Temple's inequality for a quadratic-plus-quartic potential in three dimensions

(a) A particle in three dimensions has H = −∇² + V with V = 2r⁴ + 9r² (ħ²/2m = 1). E₀ is its lowest energy with angular momentum ℓ = 1. Enclose E₀ from the mean and variance of H in simple states, with a proved bound on the next level.
(b) As in (a), with ℓ = 2.

Bounds are rounded outwards (lower ones down, upper ones up), and energy variances are rounded up. Gaps and percentages come from the rounded numbers as printed.

(a) Writing ψ = rYf(r), with Y a spherical harmonic, makes f a radial function in 5 dimensions, with ∇²f = f″ + 4f′/r and weight r⁴.

Let E₁ be the next level in this sector. The harmonic potential V₀ = 16r² has levels eₙ = 4(4n + 5). Since
  V − V₀ + 49/8 = 2r⁴ − 7r² + 49/8 = 2(r² − 7/4)² ≥ 0
min–max gives E₁ ≥ 36 − 49/8 = 239/8.

If E₁ ≥ ρ, then (H − E₀)(H − ρ) ≥ 0, so a state of mean energy η < ρ and variance σ² gives Temple's bounds η − σ²/(ρ − η) ≤ E₀ ≤ η. Take ρ = 239/8.

For f = φ = e^(−11r²/6), (H − 55/3)f = (2r⁴ − 40r²/9)φ. Averaging over the normalized φ², ⟨rⁿ⁺²⟩/⟨rⁿ⟩ = 3(n + 5)/22, so ⟨r²⟩ = 15/22, ⟨r⁴⟩ = 315/484, ⟨r⁶⟩ = 8505/10648 and ⟨r⁸⟩ = 25515/21296. Then
  (f, (H − 55/3)f) = ⟨2r⁴ − 40r²/9⟩ = 315/242 − 100/33 = −1255/726
  ‖(H − 55/3)f‖² = ⟨4r⁸ − 160r⁶/9 + 1600r⁴/81⟩ = 25515/5324 − 18900/1331 + 14000/1089 = 165235/47916
so η = 55/3 − 1255/726 = 12055/726 and σ² = 165235/47916 − (1255/726)² < 0.461. Thus E₀ ≥ 12055/726 − 0.461/(239/8 − 12055/726) > 16.569.

So 16.569 ≤ E₀ ≤ 16.605, a gap of 0.22% of the height above the bottom of the well. Numerically (uncertified) E₀ ≈ 16.5872. On the same scale the lower bound misses it by 0.11%, and the upper by 0.11%. With the numerical E₁ ≈ 31.86 for ρ, this state would give about 16.5745 (uncertified).

(b) Writing ψ = r²Yf(r), with Y a spherical harmonic, makes f a radial function in 7 dimensions, with ∇²f = f″ + 6f′/r and weight r⁶.

The harmonic potential V₀ = 16r² has levels eₙ = 4(4n + 7). Since
  V − V₀ + 49/8 = 2r⁴ − 7r² + 49/8 = 2(r² − 7/4)² ≥ 0
min–max gives E₁ ≥ 44 − 49/8 = 303/8.

Take ρ = 303/8.

For f = φ = e^(−11r²/6), (H − 77/3)f = (2r⁴ − 40r²/9)φ. Averaging over the normalized φ², ⟨rⁿ⁺²⟩/⟨rⁿ⟩ = 3(n + 7)/22, so ⟨r²⟩ = 21/22, ⟨r⁴⟩ = 567/484, ⟨r⁶⟩ = 1701/968 and ⟨r⁸⟩ = 66339/21296. Then
  (f, (H − 77/3)f) = ⟨2r⁴ − 40r²/9⟩ = 567/242 − 140/33 = −1379/726
  ‖(H − 77/3)f‖² = ⟨4r⁸ − 160r⁶/9 + 1600r⁴/81⟩ = 66339/5324 − 3780/121 + 2800/121 = 23219/5324
so η = 77/3 − 1379/726 = 17255/726 and σ² = 23219/5324 − (1379/726)² < 0.754. Thus E₀ ≥ 17255/726 − 0.754/(303/8 − 17255/726) > 23.713.

So 23.713 ≤ E₀ ≤ 23.768, a gap of 0.23% of the height above the bottom of the well. Numerically (uncertified) E₀ ≈ 23.7444. On the same scale the lower bound misses it by 0.13%, and the upper by 0.099%. With the numerical E₁ ≈ 39.73 for ρ, this state would give about 23.7200 (uncertified).